Extending a lower bound as orbitals are added: 4 electrons in 7 orbitals of methylsodium

Methylsodium (CH₃Na, SMILES [Na]C). Its heavy atoms lie along y. Bond lengths in Å: Na–C 2.33; C–H5 1.09. We keep 4 electrons in 7 localized RHF/6-31G* orbitals, and freeze the other 16. Filled in the mean field: 1 = σ(C–H5), 2 = σ(Na–C). Empty: 3 = σ*(Na–C), 4 = σ*(C–H5), 5 = sp(Na), 6 = pz(Na), 7 = px(Na).

Let a_p and b_p remove an up and a down electron from orbital p, and E_pq = a_p†a_q + b_p†b_q. Then H = Σ h_pq E_pq + ½ Σ (pq|rs) (E_pq E_rs − δ_qr E_ps) is defined by these rounded integrals, with h_pq = h_qp and (pq|rs) = (qp|rs) = (rs|pq). Any others are set to zero. That can drop small repulsion integrals, apart from their mean field, which we add to h. With that and the rounding, this H is only a model of the active space. Energies are in millihartree.
h11 = −1987, h22 = −1532, h33 = −866, h44 = −1131, h55 = −507, h66 = −573, h77 = −568, h12 = −123, h13 = 27, h14 = −136, h15 = −39, h16 = 61, h17 = 35, h23 = 296, h24 = −41, h25 = 76, h26 = −11, h34 = 58, h35 = −13, h36 = −27, h37 = −16, h45 = −42, h46 = 5, h47 = 3, h56 = 9
(11|11) = 676, (11|22) = 387, (11|33) = 253, (11|44) = 632, (11|55) = 132, (11|66) = 150, (11|77) = 147, (22|22) = 492, (22|33) = 300, (22|44) = 402, (22|55) = 154, (22|66) = 174, (22|77) = 174, (33|33) = 234, (33|44) = 261, (33|55) = 156, (33|66) = 172, (33|77) = 172, (44|44) = 642, (44|55) = 132, (44|66) = 150, (44|77) = 148, (55|55) = 195, (55|66) = 155, (55|77) = 155, (66|66) = 173, (66|77) = 153, (77|77) = 173
(12|12) = 22, (13|13) = 8, (14|14) = 154, (23|23) = 68, (24|24) = 24, (25|25) = 6, (26|26) = 7, (27|27) = 7, (34|34) = 9, (35|35) = 11, (36|36) = 30, (37|37) = 30, (56|56) = 13, (57|57) = 13, (67|67) = 10
(11|12) = 15, (11|13) = −8, (11|14) = −12, (11|15) = 24, (11|16) = −37, (11|17) = −21, (11|23) = −98, (11|24) = 26, (11|25) = −23, (11|26) = 5, (11|35) = −18, (11|36) = 14, (11|37) = 8, (11|56) = −4, (22|12) = 26, (22|13) = −14, (22|14) = 83, (22|15) = 8, (22|16) = −12, (22|17) = −7, (22|23) = −110, (22|25) = −30, (22|35) = −10, (22|45) = 5, (22|46) = −6, (22|47) = −4, (33|12) = 11, (33|13) = −7, (33|14) = 38, (33|16) = −4, (33|23) = −36, (33|25) = −12, (44|12) = 9, (44|13) = −6, (44|14) = −11, (44|15) = 22, (44|16) = −34, (44|17) = −19, (44|23) = −108, (44|24) = 16, (44|25) = −23, (44|26) = 4, (44|34) = 6, (44|35) = −18, (44|36) = 10, (44|37) = 6, (44|56) = −4, (55|14) = 6, (55|23) = 10, (55|25) = 8, (55|35) = 22, (66|12) = 4, (66|14) = 7, (66|23) = 10, (66|35) = 11, (77|14) = 8, (77|23) = 10, (77|35) = 11
(12|13) = −10, (12|14) = 11, (12|23) = −8, (12|24) = 18, (12|34) = −10, (12|36) = 5, (13|14) = −4, (13|23) = 4, (13|24) = −9, (13|34) = 6, (14|23) = −39, (14|24) = −9, (14|26) = −4, (14|36) = −6, (14|37) = −4, (14|45) = 9, (14|46) = −12, (14|47) = −7, (15|23) = −4, (16|23) = 8, (17|23) = 5, (23|25) = 6, (23|35) = 8, (23|46) = 5, (24|34) = −12, (24|36) = 6, (25|35) = 6, (26|36) = 13, (27|37) = 13, (36|56) = 7, (37|57) = 7

We have numbered the empty orbitals roughly in order of falling occupation, from a preliminary diagonalization of the whole active space. We begin with orbitals 1 to 4, dropping every term of H that has another, and then bring back the others one at a time. H, E₀, the operators and the sums over orbitals always refer to the orbitals kept so far.

E₀ is the lowest energy of this finite-basis H for 4 electrons with total spin 0. ⟨H⟩ is linear in the moments γ_pq = ⟨E_pq⟩ and Γ(pq|rs) = ⟨E_pq E_rs⟩ − δ_qr γ_ps, the spin-free one- and two-electron reduced density matrices (RDMs). As H is real, we can take the state to be real, with γ_pq = γ_qp and Γ(pq|rs) = Γ(rs|pq) = Γ(qp|sr). Minimizing ⟨H⟩ over all values of the moments that meet a chosen set of necessary conditions is a semidefinite program, and gives a lower bound (the variational 2-RDM method, or bootstrap).

Our operators are the excitations E_pq, the triplet excitations M_pq = √6 b_p†a_q, the singlet pairs S_pq = b_q a_p + b_p a_q, the triplet pairs T_pq = √6 a_q a_p, the hole pairs S† and T†, and c_p = √2 a_p and c†. The square roots only clear fractions. Averaging a state over all directions of its spin leaves γ and Γ unchanged, so we always do so, for trial states too. Then γ and Γ determine the averages of our operators' products. Normal ordering gives
⟨E_pq†E_rs⟩ = δ_pr γ_qs + Γ(qp|rs)
⟨M_pq†M_rs⟩ = 3δ_pr γ_qs − Γ(qp|rs) − 2Γ(qs|rp)
⟨T_pq†T_rs⟩ = Γ(pr|qs) − Γ(ps|qr)

The N-representability conditions that we impose are:
- Sum rules, two for the number of electrons and one for the total spin: Σ γ_pp = 4, Σ_r Γ(pq|rr) = 3γ_pq and Σ_r Γ(pr|rq) = 0.
- Box bounds: 0 ≤ γ_pp ≤ 2, 0 ≤ Γ(pp|qq) ≤ 4, and any other γ is within ±1 and Γ within ±2.
- ⟨A†A⟩ ≥ 0 for each single operator A above.
- The square O†O has ⟨O†O⟩ ≥ 0 for every real combination O of the operators in a chosen basis, so that their moment matrix ⟨A†B⟩ is positive semidefinite. It has a block for each type of operator, and the constant 1 counts as type E. Complete blocks give the P (S, T), Q (S†, T†) and G (E, M) conditions.

This H is small enough to diagonalize, so we do that first. To make a trial state, we take the main kets of the exact lowest state, and optimize and round their amplitudes. This trial state, which we don't normalize, gives an upper bound. In its kets, pq creates the singlet pair a_p†b_q† + a_q†b_p†, and pp creates a_p†b_p†.
ψ = 200|11 22⟩ − 25|11 33⟩ − 17|22 44⟩ + 7|11 23⟩ + 6|14 23⟩ − 3|11 44⟩ − 2|12 44⟩ + 2|13 24⟩ + 2|33 44⟩ − |14 33⟩
Its energy is U ≈ −4391.607, and its correlation energy, counted from its first ket, is 26. The orbitals hold 1.98, 1.96, 0.04 and 0.02 electrons. By the gap we mean U minus the lower bound, and by a gain or loss a rise or fall of the lower bound. We also solve with complete blocks beforehand, and use that bound and E₀ to judge our progress and decide when to stop.

We start with these operators in the basis:
Complete blocks: S, T
The bound is then −4517.9.

At each step we look for single operators or small groups that would rule out the current minimizer, and shortlist them, mainly by cheap estimates that use ψ. We try each candidate by solving again, and keep the one that raises the bound most per operator. Those that we show or work through are picked afterwards: the winner, and a sample that favours large gains and violations. Choices are made before rounding, and ties or very near ties are broken arbitrarily. Gains, losses and computed bounds follow from the rounded gaps, so a very small gain or loss shows as zero. Moments, matrix entries, weights and other diagnostics are each rounded from unrounded values, so they can disagree in the last digits, or show as zero when small. Numbers are computed in floating point unless they are called proved. Proved bounds are rounded outwards, and the windows between them come from the printed numbers, as do percentages. By the minimizer we mean the optimal moments, taken near their analytic centre if they aren't unique.

In tables, O combines the new operators, and perhaps some already in the basis, so that its square has a negative average at the minimizer.

Steps 1 to 5, showing only what we keep:
step | gap | add | O | ⟨O†O⟩ | in ψ | gain
1 | 126.3 | S11†, S22† | S11† + S22† | −7.4 | 0.10 | 32.9
2 | 93.4 | S14† | S11† − S14† | −1.0 | 0.03 | 27.2
3 | 66.2 | S12† | S12† + S22† | −3.7 | 0.06 | 17.9
4 | 48.3 | S13† | S13† − 0.9 S22† | −0.84 | 0.065 | 7.0
5 | 41.3 | E14, E23, E32, E41 | E14 − 0.9 E23 − 0.4 E32 + 0.4 E41 | −0.75 | 0.27 | 24.7

The dual solution is a certificate: it writes ⟨H⟩ as the bound plus nonnegative terms, such as weighted squares. A term's slack is its value in ψ, so the slacks add up to the gap and show where the bound, or ψ, falls short. In a tight certificate, an operator's square can therefore have a large weight only if the operator nearly annihilates ψ. A certificate's split into squares isn't unique, so squares that we quote in different places can come from different splits. If a square averages to −v at the minimizer, forcing it up to zero should raise the bound by about kv²/2, where k is its stiffness. A new operator often gains more than that, since it allows other squares too. One extra solve gives the stiffness of every square: 1/k = gᵀ(∇²Φ)⁻¹g, where g is the gradient of that average with respect to the independent moments, and Φ = −μ Σ log det is the interior-point solver's barrier, summed over the blocks and scalar inequalities, at the central path's point with μ = gap/200.

Step 6. The gap is 16.57. We try 24 candidates, and show 8.
Slack in each block or other part of the certificate, leaving out any that rounds to zero: single operators 1.6, E 1.5, S 9.3, S† 2.2, T 2.0.
Terms with most slack, taking at most one from each block: the square of S24 + 0.92 S44 − 0.59 S23 + 0.4 S33 + … with weight 41 has 5.8; the square of T23 − 0.9 T13 − 0.63 T14 − 0.59 T34 + … with weight 31 has 1.6.
add | lowest eigenvector of the enlarged matrix | eigenvalue −v | eigenvector's square in ψ | k | kv²/2 | gain
E11, E22 | 0.7 E14 + 0.5 E22 − 0.4 E23 − 0.4 E11 + … | −0.086 | 0.041 | 600 | 2.2 | 5.18
E22 | 0.7 E14 − 0.7 E23 − 0.2 E32 + 0.1 E22 + … | −0.046 | 0.038 | 1400 | 1.5 | 2.79
M13, M21 | 0.7 M21 + 0.7 M13 | −0.29 | 0.059 | 17 | 0.71 | 0.72
M21, M24 | 0.7 M21 − 0.7 M24 | −0.085 | 0.048 | 390 | 1.4 | 2.06
S23† | 0.7 S23† − 0.7 S11† − 0.3 S22† − 0.1 S12† + … | −0.23 | 0.016 | 49 | 1.3 | 2.57
S24† | 0.7 S24† + 0.7 S11† + 0.3 S12† + 0.05 S13† + … | −0.16 | 0.025 | 85 | 1.1 | 2.73
S33† | 0.9 S22† + 0.3 S11† + 0.2 S33† + 0.05 S13† + … | −0.12 | 0.020 | 440 | 3.2 | 4.39
S44† | 0.8 S11† − 0.5 S14† + 0.2 S22† + 0.1 S44† + … | −0.080 | 0.025 | 1400 | 4.5 | 5.25
We keep S44†, which puts a singlet pair into σ*(C–H5). To see why S11† and S44† go together, note that S11†|22 44⟩ = S44†|11 22⟩. These kets have amplitudes −17 and 200 in ψ, so they cancel in S11† + 0.085 S44†. Its square averages to 0.00007 in ψ, against 0.028 for S11† alone. The new certificate has S44† in the square of S11† − 0.6 S14† + 0.11 S44† + 0.06 S13† + …, with weight 86, and its cross terms with S44† supply 37 of the coefficient 154 of Γ(14|14) in ⟨H⟩.

Step 7. The gap is 11.32. We try 22 candidates, and show 8.
Slack by part: E 0.5, S 6.5, S† 1.9, T 2.4.
Terms with most slack: the square of S24 − 0.9 S23 + 0.77 S44 + 0.65 S33 + … with weight 27 has 4.0; the square of T13 − 0.96 T23 + 0.77 T14 − 0.65 T24 + … with weight 28 has 1.9; the square of S13† − 0.52 S14† + 0.29 S11† − 0.11 S22† + … with weight 66 has 1.2.
add | eigenvector | −v | in ψ | k | kv²/2 | gain
E13 | 0.7 E23 + 0.6 E13 − 0.2 E14 + 0.1 E32 + … | −0.023 | 0.0081 | 1200 | 0.32 | 0.49
E13, E21 | 0.6 E21 + 0.6 E14 − 0.5 E13 − 0.2 E23 + … | −0.14 | 0.015 | 230 | 2.3 | 3.41
E33 | 0.9 E14 − 0.3 E23 − 0.3 E33 + 0.1 E41 + … | −0.016 | 0.0056 | 5600 | 0.72 | 1.33
M13, M14, M21 | 0.7 M21 − 0.5 M14 + 0.5 M13 | −0.43 | 0.062 | 21 | 1.9 | 1.86
M14, M21 | 0.7 M14 − 0.7 M21 | −0.28 | 0.072 | 25 | 1.0 | 0.81
S23† | 0.7 S11† − 0.7 S23† + 0.2 S22† + 0.07 S44† + … | −0.24 | 0.003 | 46 | 1.3 | 2.30
S24† | 0.7 S11† + 0.7 S24† + 0.08 S12† + 0.07 S44† + … | −0.22 | 0.015 | 67 | 1.6 | 1.97
S33† | 0.9 S22† + 0.4 S11† + 0.2 S33† + 0.1 S12† + … | −0.092 | 0.021 | 520 | 2.2 | 2.61
We keep S33†, which puts a singlet pair into σ*(Na–C). Note that S22†|11 33⟩ = S33†|11 22⟩. These kets have amplitudes −25 and 200 in ψ, so they cancel in S22† + 0.12 S33†. Its square averages to 0.0012 in ψ, against 0.062 for S22† alone. The new certificate has S33† in the square of S22† + 0.27 S11† + 0.17 S33† + 0.15 S12† + …, with weight 48, and its cross terms with S33† supply 33 of the coefficient 68 of Γ(23|23) in ⟨H⟩.

Steps 8 to 10, showing only what we keep:
step | gap | add | O | ⟨O†O⟩ | in ψ | gain
8 | 8.71 | E33 | E14 − 0.4 E33 + 0.1 E41 | −0.016 | 0.011 | 1.47
9 | 7.24 | S24† | S24† + 0.9 S11† | −0.19 | 0.056 | 0.93
10 | 6.31 | S23† | S23† − 0.9 S11† | −0.26 | 0.033 | 0.96

With 14 operators added, the gap is 5.35. We stop here to keep the program small. We try removing each operator in turn, and drop S13, which adds little. The gap is then 5.39.

The sum-of-squares certificate for the conditions that we chose, rounded to rational numbers and verified in exact arithmetic, proves E₀ ≥ −4397.00.

With the trial state, we have proved −4397.00 ≤ E₀ ≤ −4391.60, a window of 5.40, or 21% of ψ's correlation energy. Our earlier diagonalization gave E₀ ≈ −4391.99, so the lower bound is off by 5.01 and the upper by 0.39.

Now bring back orbital 5, sp(Na). That can lower E₀, so the last lower bound need not hold.

As before, we first diagonalize H, solve with complete blocks, and make a trial state:
ψ = 500|11 22⟩ − 68|11 33⟩ − 44|22 44⟩ + 24|11 23⟩ + 19|11 25⟩ − 15|11 35⟩ + 14|14 23⟩ − 7|11 44⟩ − 6|11 55⟩ + 6|13 24⟩ + 6|33 44⟩ − 4|12 33⟩ − 4|12 44⟩ − 4|15 22⟩ + 4|15 23⟩ + 3|11 34⟩ − 3|14 33⟩ − 3|22 33⟩ + 3|22 34⟩ − 2|23 44⟩ − 2|25 44⟩
Its energy is U ≈ −4393.076, and its correlation energy, counted from its first ket, is 27. The orbitals hold 1.98, 1.95, 0.05, 0.02 and 0.01 electrons, each rounded separately.

With the basis that we have, the bound is −5919.

No operator in the basis acts on the new orbital yet. So for as long as box bounds account for over 30% of the gap, we try whole classes of operators that do, and keep the class that gains most per operator if it closes at least a fifth of the gap. The gap is 1526.
Slack by part: box bounds 1333, single operators 1, E 2, S 15, S† 56, T 119.
The off-diagonal moments that lower the minimizer's energy most, relative to ψ, are γ23 = −0.61 (0.08 in ψ; coefficient 592 in ⟨H⟩, counting every term with this moment), γ25 = −1 (0.07 in ψ; coefficient 152 in ⟨H⟩) and Γ(11|23) = 0.84 (0.15 in ψ; coefficient −196 in ⟨H⟩).
add | gain
E15, E25, E35, E45 | 461
E15, E25, E35, E45, E51, E52, E53, E54, E55 | 1201
E51, E52, E53, E54 | 278
M15, M25, M35, M45 | 319
M15, M25, M35, M45, M51, M52, M53, M54, M55 | 795
M51, M52, M53, M54 | 1
S15, S25, S35, S45, S55 | 881
S15†, S25†, S35†, S45†, S55† | 750
T15, T25, T35, T45 | 621
T15†, T25†, T35†, T45† | 0
We keep S15, S25, S35, S45 and S55.

The gap is 645.
Slack by part: box bounds 473, E 6, S 31, S† 40, T 95.
Terms with most slack: 84(2 + Γ(23|55)) has 168; 122(1 − γ35) has 121.
Off the diagonal, the energy is lowered most by γ23 = −0.66 (0.08 in ψ; coefficient 592 in ⟨H⟩), Γ(11|23) = 0.66 (0.15 in ψ; coefficient −196 in ⟨H⟩) and Γ(14|22) = −0.50 (0.00 in ψ; coefficient 166 in ⟨H⟩).
add | gain
E15, E25, E35, E45 | 375
E15, E25, E35, E45, E51, E52, E53, E54, E55 | 621
E51, E52, E53, E54 | 216
M15, M25, M35, M45 | 219
M15, M25, M35, M45, M51, M52, M53, M54, M55 | 367
M51, M52, M53, M54 | 0
S15†, S25†, S35†, S45†, S55† | 149
T15, T25, T35, T45 | 589
T15†, T25†, T35†, T45† | 0
We keep T15, T25, T35 and T45.

Steps 1 to 12, showing only what we keep:
step | gap | add | O | ⟨O†O⟩ | in ψ | gain
1 | 55.8 | S13 | S13 − S25 | −7.4 | 0.05 | 42.4
2 | 13.39 | E55 | E14 − 0.6 E55 + 0.1 E41 | −0.059 | 0.0064 | 5.01
3 | 8.38 | S25† | S12† − 0.9 S25† | −0.25 | 0.047 | 2.09
4 | 6.29 | 1 | E23 + 0.5 E14 + 0.1 E32 − 0.1 | −0.0061 | 0.0049 | 0.72
5 | 5.57 | S34† | S11† + 0.6 S12† − 0.1 S34† + 0.1 S44† | −0.016 | 0.0093 | 0.55
6 | 5.02 | E11 | E14 − 0.1 E11 − 0.1 E33 + 0.1 E41 − 0.05 E32 + 0.19 | −0.00025 | 0.0014 | 0.24
7 | 4.78 | E13 | E13 + 0.8 E23 + 0.1 E32 − 0.05 E41 − 0.04 E11 | −0.010 | 0.0043 | 0.22
8 | 4.56 | S35† | S22† + 0.14 S33† + 0.1 S35† + 0.04 S44† | −0.0085 | 0.0074 | 0.20
9 | 4.36 | E42 | E13 − 0.04 E42 | −0.0021 | 0.0045 | 0.17
10 | 4.19 | E22 | E14 + 0.1 E41 − 0.096 E11 + 0.093 E22 − 0.044 E32 − 0.01 E42 | −0.00024 | 0.0010 | 0.17
11 | 4.02 | E51 | E23 + 0.4 E55 + 0.14 E32 − 0.05 E22 − 0.04 E41 − 0.03 E51 | −0.00076 | 0.0023 | 0.13
12 | 3.89 | E52 | E23 + 0.14 E32 − 0.054 E22 − 0.04 E41 + 0.04 E52 − 0.022 E51 | −0.00024 | 0.0015 | 0.11

Step 13. The gap is 3.78. We try 23 candidates, and show 7.
Terms with most slack: the square of S24 + 0.16 S23 − 0.13 S13 + 0.13 S44 + … with weight 79 has 1.3; the square of T14 + 0.56 T23 − 0.06 T24 + 0.05 T34 + … with weight 118 has 0.5.
Off the diagonal, the energy is lowered most by Γ(14|14) = −0.193 (−0.174 in ψ; coefficient 154 in ⟨H⟩), Γ(11|23) = 0.168 (0.154 in ψ; coefficient −196 in ⟨H⟩), Γ(22|23) = 0.102 (0.093 in ψ; coefficient −220 in ⟨H⟩) and γ14 = 0.012 (0.005 in ψ; coefficient −272 in ⟨H⟩).
add | eigenvector | −v | in ψ | k | kv²/2 | gain
E15 | 0.8 E15 − 0.5 E23 − 0.2 E33 − 0.2 E55 + … | −0.0038 | 0.0014 | 3300 | 0.02 | 0.06
E24 | 0.7 E24 − 0.6 E13 + 0.3 E23 − 0.3 E14 + … | −0.0049 | 0.0052 | 6400 | 0.08 | 0.14
E25 | 0.7 E25 + 0.6 E14 − 0.4 E23 − 0.1 E13 + … | −0.0053 | 0.00047 | 5800 | 0.08 | 0.09
E31 | 0.8 E13 − 0.6 E14 + 0.019 E31 + 0.1 + … | −0.00059 | 0.0034 | 11000 | <0.01 | 0.06
M22, M23, M44 | 0.8 M44 − 0.6 M22 − 0.2 M23 | −0.013 | 0.0066 | 2200 | 0.19 | 0.20
S15† | 0.7 S11† + 0.5 S22† + 0.4 S15† − 0.2 S23† + … | −0.0057 | 0.0053 | 120 | <0.01 | 0.06
S55† | 0.8 S22† − 0.5 S12† − 0.2 S14† + 0.021 S55† + … | −0.0015 | 0.0055 | 6400 | 0.01 | 0.03
We keep E24, which moves an electron from σ*(C–H5) to σ(Na–C). Since E24 takes an electron from the nearly empty σ*(C–H5), it nearly annihilates ψ, and its square averages to only 0.0010 there. The new certificate has E24 in the square of E14 − 0.29 E23 − 0.29 E24 + 0.11 E41 + …, with weight 114, and its cross terms with E24 supply −7.2 of the coefficient −18 of Γ(14|24) in ⟨H⟩.

Step 14. The gap is 3.64. We try 38 candidates, and show 10.
add | eigenvector | −v | in ψ | k | kv²/2 | gain
E15 | 0.8 E15 − 0.5 E23 − 0.2 E33 − 0.2 E55 + … | −0.0045 | 0.0014 | 3400 | 0.03 | 0.08
E25 | 0.6 E25 + 0.6 E14 − 0.4 E23 − 0.08 E13 + … | −0.0052 | 0.00053 | 6200 | 0.08 | 0.10
E31 | 0.8 E24 − 0.6 E13 + 0.2 E23 − 0.05 E31 + … | −0.0042 | 0.0092 | 10000 | 0.09 | 0.09
M11, M15 | 0.8 M15 − 0.6 M11 | −0.014 | 0.0033 | 380 | 0.04 | 0.06
M11, M15, M33 | 0.7 M15 − 0.6 M11 + 0.3 M33 | −0.017 | 0.0046 | 360 | 0.05 | 0.07
M11, M44 | 0.9 M44 + 0.5 M11 | −0.0014 | 0.0033 | 6800 | 0.01 | 0.01
M14, M32, M41 | M14 − 0.1 M41 + 0.05 M32 | −0.010 | 0.0083 | 5600 | 0.28 | 0.28
M33, M35 | 0.8 M35 − 0.6 M33 | −0.0030 | 0.0044 | 4800 | 0.02 | 0.03
S45† | 0.8 S12† − 0.3 S22† + 0.3 S14† − 0.02 S45† + … | −0.00068 | 0.0078 | 20000 | <0.01 | 0.02
S55† | 0.8 S22† − 0.5 S12† + 0.1 S25† + 0.022 S55† + … | −0.0016 | 0.0055 | 5800 | 0.01 | 0.03
We keep E25, which moves an electron from sp(Na) to σ(Na–C). Since E25 takes an electron from the nearly empty sp(Na), it nearly annihilates ψ, and its square averages to only 0.0078 there. The new certificate has E25 in the square of E23 − 0.56 E25 − 0.3 E14 + 0.14 E33 + …, with weight 39, and its cross terms with E25 supply −6.0 of the coefficient −24 of Γ(25|33) in ⟨H⟩.

With 23 operators added, the gap is 3.54. We stop here to keep the program small. We try removing each operator in turn, but drop none.

The sum-of-squares certificate for the conditions that we chose, rounded to rational numbers and verified in exact arithmetic, proves E₀ ≥ −4396.62.

With the trial state, we have proved −4396.62 ≤ E₀ ≤ −4393.07, a window of 3.55, or 13% of ψ's correlation energy. Our earlier diagonalization gave E₀ ≈ −4393.36, so the lower bound is off by 3.26 and the upper by 0.29.

Now bring back orbital 6, pz(Na).

As before, we first diagonalize H, solve with complete blocks, and make a trial state:
ψ = 200|11 22⟩ − 27|11 33⟩ − 17|22 44⟩ + 9|11 23⟩ + 7|11 25⟩ − 6|11 35⟩ + 6|14 23⟩ − 3|11 44⟩ + 3|33 44⟩ − 2|11 55⟩ − 2|12 44⟩ + 2|13 24⟩ − 2|15 22⟩ + 2|15 23⟩ − 2|16 23⟩ − |12 33⟩ + |14 26⟩ − |14 33⟩ + |22 34⟩ − |23 44⟩
Its energy is U ≈ −4393.128, and its correlation energy, counted from its first ket, is 27. The orbitals hold 1.98, 1.95, 0.04, 0.02, 0.00 and 0.00 electrons, each rounded separately.

With the basis that we have, the bound is −5643.

The gap is 1250.
Off the diagonal, the energy is lowered most by Γ(11|16) = 2 (0.00 in ψ; coefficient −74 in ⟨H⟩), Γ(16|44) = 2 (0.00 in ψ; coefficient −68 in ⟨H⟩), γ16 = −1 (0.00 in ψ; coefficient 122 in ⟨H⟩) and γ23 = −0.12 (0.07 in ψ; coefficient 592 in ⟨H⟩).
add | gain
E16, E26, E36, E46, E56 | 756
E16, E26, E36, E46, E56, E61, E62, E63, E64, E65, E66 | 1196
E61, E62, E63, E64, E65 | 714
M16, M26, M36, M46, M56 | 33
M16, M26, M36, M46, M56, M61, M62, M63, M64, M65, M66 | 391
M61, M62, M63, M64, M65 | 16
S16, S26, S36, S46, S56, S66 | 732
S16†, S26†, S36†, S46†, S56†, S66† | 565
T16, T26, T36, T46, T56 | 180
T16†, T26†, T36†, T46†, T56† | 0
We keep E16, E26, E36, E46 and E56.

The gap is 494.
Terms with most slack: 39(2 + Γ(16|66)) has 79; 30(2 + Γ(36|36)) has 60; 29(2 − Γ(16|44)) has 57.
Off the diagonal, the energy is lowered most by γ23 = −0.17 (0.07 in ψ; coefficient 592 in ⟨H⟩), Γ(16|44) = 2 (0.00 in ψ; coefficient −68 in ⟨H⟩) and Γ(36|36) = −2 (0.00 in ψ; coefficient 30 in ⟨H⟩).
add | gain
E61, E62, E63, E64, E65 | 198
E61, E62, E63, E64, E65, E66 | 440
M16, M26, M36, M46, M56 | 35
M16, M26, M36, M46, M56, M61, M62, M63, M64, M65, M66 | 413
M61, M62, M63, M64, M65 | 23
S16, S26, S36, S46, S56, S66 | 477
S16†, S26†, S36†, S46†, S56†, S66† | 312
T16, T26, T36, T46, T56 | 162
T16†, T26†, T36†, T46†, T56† | 0
We keep S16, S26, S36, S46, S56 and S66.

Step 1. The gap is 17.06. We try 31 candidates, and show 12.
Terms with most slack: the square of E14 − 0.56 E36 − 0.46 E23 − 0.86 + … with weight 72 has 3.3; the square of T24 − 0.71 T34 − 0.22 T13 + 0.18 T14 + … with weight 56 has 2.2.
(a) The minimizer has Γ(24|36) = −0.28 (0.00 in ψ; coefficient 12 in ⟨H⟩), Γ(26|34) = 0.27 (0.00 in ψ; coefficient 0 in ⟨H⟩), Γ(22|33) = 0.03, Γ(23|32) = 0.03, Γ(44|66) = 0.04 and Γ(46|64) = −0.02. For O = T23 + 0.9 T46,
⟨O†O⟩ = [Γ(22|33) − Γ(23|32)] + 0.81[Γ(44|66) − Γ(46|64)] + 1.8[Γ(24|36) − Γ(26|34)] = 0.00 + 0.05 − 0.99 = −0.94, against 0.001 in ψ.
Adding T46 would give the enlarged matrix the lowest eigenvalue −0.74, whose eigenvector's square has stiffness 7.0, which suggests a gain of 1.9. It gains 3.56.
(b) The minimizer has γ44 = 0.044 (0.018 in ψ) and γ23 = 0.051 (0.073 in ψ; coefficient 592 in ⟨H⟩). For A = E11, B = E44, C = E23 and D = 1,
⟨A†A⟩ = γ11 + Γ(11|11) = 3.901
⟨A†B⟩ = Γ(11|44) = 0.002, ⟨B†B⟩ = γ44 + Γ(44|44) = 0.083
⟨A†C⟩ = Γ(11|23) = 0.160, ⟨B†C⟩ = Γ(23|44) = 0.016, ⟨C†C⟩ = γ33 + Γ(23|32) = 0.105
⟨A†D⟩ = γ11 = 1.954, ⟨B†D⟩ = γ44 = 0.044, ⟨C†D⟩ = γ23 = 0.051, ⟨D†D⟩ = 1
So O = A + B − 0.7C − 1.9D has ⟨O†O⟩ = −0.054, against 0.027 in ψ.
Adding E44 would give eigenvalue −0.036 and stiffness 760, so we expect 0.49. It gains 8.14.
Gains from other candidates: E21 → 1.46; E61 → 0.62; E62 → 1.83; E63 → 4.10; E66 → 8.14; M11 and M25 → 1.21; M26, M34 and M43 → 1.78; S15† → 1.26; T36 → 2.10; T14† and T24† → 0.24.
We keep E44, which counts the electrons in σ*(C–H5). The sum E11 + E44 counts the electrons in σ(C–H5) and σ*(C–H5) together, and that number fluctuates much less than its parts: its variance is 0.0021 in ψ, against 0.033 for E44 alone. The new certificate has E44 in the square of E44 + 0.93 E11 − 0.57 E23 − 2.75 + …, with weight 156.

Steps 2 to 9, showing only what we keep:
step | gap | add | O | ⟨O†O⟩ | in ψ | gain
2 | 8.92 | E63 | E24 + 0.9 E63 | −0.28 | 0.038 | 1.86
3 | 7.06 | T36 | T25 − T36 | −0.27 | 0.001 | 1.08
4 | 5.98 | E12 | E12 + 0.5 E25 + 0.5 E63 | −0.031 | 0.028 | 0.68
5 | 5.30 | E61 | E23 − E25 + 0.3 E24 + 0.1 E32 + 0.05 E61 − 0.04 E41 | −0.0016 | 0.0051 | 0.40
6 | 4.90 | E21 | E26 + 0.6 E21 − 0.4 E25 − 0.3 E12 | −0.012 | 0.019 | 0.31
7 | 4.59 | E43 | E12 + 0.8 E26 − 0.7 E43 | −0.018 | 0.017 | 0.25
8 | 4.34 | E34 | E12 + E34 − 0.6 E43 − 0.5 E21 | −0.0091 | 0.023 | 0.19
9 | 4.15 | M14, M23, M32, M41 | M14 − 0.9 M23 + 0.2 M32 − 0.1 M41 | −0.086 | 0.033 | 0.95

With 23 operators added, the gap is 3.20. We stop here, and accept this gap against the 1.662 that complete blocks would leave. We try removing each operator in turn, and drop S13†, S24† and S35†, which add little. The gap is then 3.26.

The sum-of-squares certificate for the conditions that we chose, rounded to rational numbers and verified in exact arithmetic, proves E₀ ≥ −4396.39.

With the trial state, we have proved −4396.39 ≤ E₀ ≤ −4393.12, a window of 3.27, or 12% of ψ's correlation energy. Our earlier diagonalization gave E₀ ≈ −4393.75, so the lower bound is off by 2.64 and the upper by 0.63.

Now bring back orbital 7, px(Na).

As before, we first diagonalize H, solve with complete blocks, and make a trial state:
ψ = 500|11 22⟩ − 68|11 33⟩ − 44|22 44⟩ + 26|11 23⟩ + 21|11 25⟩ − 16|11 35⟩ + 14|14 23⟩ − 7|11 44⟩ + 7|33 44⟩ − 6|11 55⟩ + 6|13 24⟩ − 5|15 22⟩ − 5|16 23⟩ − 4|12 33⟩ − 4|12 44⟩ − 3|13 22⟩ − 3|14 33⟩ + 3|15 23⟩ − 3|17 23⟩ − 3|22 33⟩ + 3|22 34⟩ + 2|11 34⟩ − 2|12 35⟩ + 2|14 22⟩ + 2|14 26⟩ + 2|16 33⟩ − 2|23 44⟩ − 2|25 44⟩ + |14 25⟩ + |35 44⟩
Its energy is U ≈ −4393.637, and its correlation energy, counted from its first ket, is 28. The orbitals hold 1.98, 1.95, 0.05, 0.02, 0.01, 0.00 and 0.00 electrons, each rounded separately.

With the basis that we have, the bound is −5091.

The gap is 697.
Slack by part: box bounds 682, E 8, S 4, S† 1, T 2.
Off the diagonal, the energy is lowered most by Γ(11|17) = 2 (0.00 in ψ; coefficient −42 in ⟨H⟩), Γ(17|44) = 2 (0.00 in ψ; coefficient −38 in ⟨H⟩) and γ17 = −1 (0.00 in ψ; coefficient 70 in ⟨H⟩).
add | gain
E17, E27, E37, E47, E57, E67 | 481
E17, E27, E37, E47, E57, E67, E71, E72, E73, E74, E75, E76, E77 | 688
E71, E72, E73, E74, E75, E76 | 427
M17, M27, M37, M47, M57, M67 | 158
M17, M27, M37, M47, M57, M67, M71, M72, M73, M74, M75, M76, M77 | 405
M71, M72, M73, M74, M75, M76 | 110
S17, S27, S37, S47, S57, S67, S77 | 472
S17†, S27†, S37†, S47†, S57†, S67†, S77† | 288
T17, T27, T37, T47, T57, T67 | 41
T17†, T27†, T37†, T47†, T57†, T67† | 0
We keep E17, E27, E37, E47, E57 and E67.

The gap is 216.1.
Terms with most slack: 30(2 + Γ(37|37)) has 60; 26(2 + Γ(27|37)) has 52; 14(2 + Γ(37|57)) has 28.
Off the diagonal, the energy is lowered most by Γ(37|37) = −2 (0.00 in ψ; coefficient 30 in ⟨H⟩), Γ(27|37) = −2 (0.00 in ψ; coefficient 26 in ⟨H⟩) and γ23 = 0.01 (0.08 in ψ; coefficient 592 in ⟨H⟩).
add | gain
E71, E72, E73, E74, E75, E76 | 206.2
E71, E72, E73, E74, E75, E76, E77 | 206.8
M17, M27, M37, M47, M57, M67 | 10.1
M17, M27, M37, M47, M57, M67, M71, M72, M73, M74, M75, M76, M77 | 209.7
M71, M72, M73, M74, M75, M76 | 9.5
S17, S27, S37, S47, S57, S67, S77 | 212.7
S17†, S27†, S37†, S47†, S57†, S67†, S77† | 70.8
T17, T27, T37, T47, T57, T67 | 12.0
T17†, T27†, T37†, T47†, T57†, T67† | 0.0
We keep E71, E72, E73, E74, E75 and E76.

Steps 1 and 2, showing only what we keep:
step | gap | add | O | ⟨O†O⟩ | in ψ | gain
1 | 9.88 | E15 | E15 + E17 | −2.3 | <0.01 | 4.49
2 | 5.39 | S77 | S77 + 0.8 S33 + 0.2 S22 | −0.22 | 0.033 | 1.55

Step 3. The gap is 3.84. We try 30 candidates, and show 8.
Slack by part: single operators 0.12, E 2.03, M 0.06, S 1.03, S† 0.20, T 0.40.
Terms with most slack: the square of E12 + 0.67 E22 + 0.49 E33 − 1.99 + … with weight 57 has 0.7; the square of S24 − 0.99 S15 − 0.95 S44 + 0.81 S13 + … with weight 8.3 has 0.31; the square of T14 + 0.17 T23 − 0.13 T25 + 0.11 T35 + … with weight 107 has 0.27.
(a) The minimizer has Γ(26|54) = 0.032 (0.000 in ψ; coefficient 0 in ⟨H⟩), Γ(16|54) = 0.027 (0.000 in ψ; coefficient 0 in ⟨H⟩), γ55 = 0.013, γ66 = 0.006, Γ(16|61) = 0.00, Γ(16|62) = −0.002, Γ(26|62) = 0.00 and Γ(45|54) = −0.003. For O = E45 − 0.8 E26 − 0.7 E16,
⟨O†O⟩ = [γ55 + Γ(45|54)] + 0.64[γ66 + Γ(26|62)] + 0.49[γ66 + Γ(16|61)] − 1.6Γ(26|54) − 1.4Γ(16|54) + 1.12Γ(16|62) = 0.010 + 0.004 + 0.003 − 0.051 − 0.038 − 0.002 = −0.074, against 0.0075 in ψ.
Adding E45 would give eigenvalue −0.044 and stiffness 0.15, so we expect less than 0.01. It gains 0.24.
(b) The minimizer has Γ(22|37) = 0.018 (0.000 in ψ; coefficient 0 in ⟨H⟩), Γ(23|72) = −0.009 (0.000 in ψ; coefficient 0 in ⟨H⟩), Γ(22|33) = 0.013, Γ(22|77) = 0.002, Γ(23|32) = 0.012 and Γ(27|72) = 0.001. For O = T23 − T27,
⟨O†O⟩ = [Γ(22|33) − Γ(23|32)] + [Γ(22|77) − Γ(27|72)] − 2[Γ(22|37) − Γ(23|72)] = 0.001 + 0.001 − 0.054 = −0.052, against 0.0027 in ψ.
Adding T27 would give eigenvalue −0.041 and stiffness 25, so we expect 0.02. It gains 0.06.
(c) The minimizer has γ22 = 1.926 (1.947 in ψ) and γ23 = 0.079 (0.083 in ψ; coefficient 592 in ⟨H⟩). For A = M23, B = M22 and C = M32,
⟨A†A⟩ = 3γ33 − 2Γ(22|33) − Γ(23|32) = 0.127
⟨A†B⟩ = 3γ23 − 3Γ(22|23) = −0.078, ⟨B†B⟩ = 3γ22 − 3Γ(22|22) = 0.057
⟨A†C⟩ = −3Γ(23|23) = 0.83, ⟨B†C⟩ = −3Γ(22|23) = −0.31, ⟨C†C⟩ = 3γ22 − 2Γ(22|33) − Γ(23|32) = 5.74
So O = A + 0.6B − 0.1C has ⟨O†O⟩ = −0.017, against 0.0038 in ψ.
Adding M22 would give eigenvalue −0.020 and stiffness 730, so we expect 0.15. It gains 0.38.
Gains from other candidates: E62 → 0.32; M13 → 0.06; M17, M22 and M25 → 0.54; M77 → 0.09; S24† → 0.06.
We keep M22, which flips the spin in σ(Na–C).

Step 4. The gap is 3.46. We try 31 candidates, and show 10.
Off the diagonal, the energy is lowered most by Γ(14|14) = −0.187 (−0.174 in ψ; coefficient 154 in ⟨H⟩), γ23 = 0.0809 (0.0835 in ψ; coefficient 592 in ⟨H⟩), γ25 = 0.069 (0.077 in ψ; coefficient 152 in ⟨H⟩) and γ12 = 0.009 (0.005 in ψ; coefficient −246 in ⟨H⟩).
add | eigenvector | −v | in ψ | k | kv²/2 | gain
E62 | 0.8 E14 − 0.3 E26 + 0.3 E24 − 0.05 E62 + … | −0.0053 | 0.0050 | 7600 | 0.11 | 0.27
M15 | 0.7 M14 − 0.7 M15 + 0.07 M22 − 0.07 M41 + … | −0.016 | 0.0005 | 730 | 0.09 | 0.21
M24 | 0.7 M14 − 0.5 M23 − 0.3 M22 − 0.3 M24 + … | −0.0030 | 0.0020 | 3800 | 0.02 | 0.07
M44, M47 | 0.7 M44 − 0.7 M47 − 0.1 M22 − 0.1 M23 + … | −0.038 | 0.0050 | 40 | 0.03 | 0.09
S37 | 0.7 S37 − 0.5 S77 + 0.3 S33 + 0.2 S34 + … | −0.035 | 0.0032 | 0.011 | <0.01 | 0.10
S16† | 0.9 S11† − 0.4 S16† + 0.2 S22† − 0.1 S23† + … | −0.0049 | 0.0040 | 2000 | 0.02 | 0.08
T26 | 0.7 T26 − 0.4 T23 − 0.3 T36 + 0.3 T25 + … | −0.0087 | 0.00094 | 560 | 0.02 | 0.06
T27 | 0.7 T27 − 0.5 T23 − 0.3 T25 − 0.3 T24 + … | −0.038 | 0.0031 | 27 | 0.02 | 0.05
T46 | 0.7 T46 + 0.6 T25 + 0.3 T15 + 0.2 T23 + … | −0.056 | 0.0006 | 3.1 | <0.01 | 0.14
T57 | 0.7 T57 − 0.5 T35 − 0.4 T45 − 0.1 T14 + … | −0.030 | 0.0003 | 0.023 | <0.01 | 0.00
We keep E62, which moves an electron from σ(Na–C) to pz(Na).

Steps 5 to 8, showing only what we keep:
step | gap | add | O | ⟨O†O⟩ | in ψ | gain
5 | 3.19 | E35 | E35 − 0.9 E75 − 0.3 E33 | −0.025 | 0.0071 | 0.27
6 | 2.915 | M15 | M14 − 0.8 M15 − 0.1 M41 | −0.015 | 0.0019 | 0.168
7 | 2.747 | S37 | S37 − S77 | −0.17 | <0.001 | 0.113
8 | 2.634 | T37 | T37 + 0.8 T23 − 0.4 T15 | −0.0091 | 0.0012 | 0.101

With 20 operators added, the gap is 2.533. We stop here, and accept this gap against the 1.301 that complete blocks would leave. We try removing each operator in turn, and drop E57, E72, E75, E76 and T34, which add little. The gap is then 2.626.

The sum-of-squares certificate for the conditions that we chose, rounded to rational numbers and verified in exact arithmetic, proves E₀ ≥ −4396.263. These are some of its main squares:
weight | operator | slack
418 | E14 + 0.15 E22 − 0.13 E23 − 0.18 + … | 0.23
200 | E44 + 0.98 E11 − 0.51 E23 − 2.82 + … | 0.28
63 | M14 − 0.19 M23 − 0.17 M15 − 0.1 M22 + … | 0.05
42 | S11† + 0.28 S22† + 0.22 S12† − 0.11 S23† + … | 0.05
22 | S22† − 0.59 S23† + 0.37 S14† + 0.28 S12† + … | 0.11
The sum E11 + E44 counts the electrons in σ(C–H5) and σ*(C–H5) together, and that number fluctuates much less than its parts: its variance is 0.0023 in ψ, against 0.034 for E44 alone.

With the trial state, we have proved −4396.263 ≤ E₀ ≤ −4393.636, a window of 2.627, or 9.4% of ψ's correlation energy. Our earlier diagonalization gave E₀ ≈ −4393.887, so the lower bound is off by 2.376 and the upper by 0.251.

Here is a summary, with the gaps that complete blocks would leave, alone and with the T1 and T2 conditions (⟨O†O + OO†⟩ ≥ 0 for every cubic O):
orbitals | operators kept | gap | with P, Q and G | with T1 and T2 too
4 | 29 | 5.39 | 1.298 | 0.383
5 | 52 | 3.54 | 1.262 | 0.288
6 | 72 | 3.26 | 1.662 | 0.629
7 | 87 | 2.626 | 1.301 | 0.256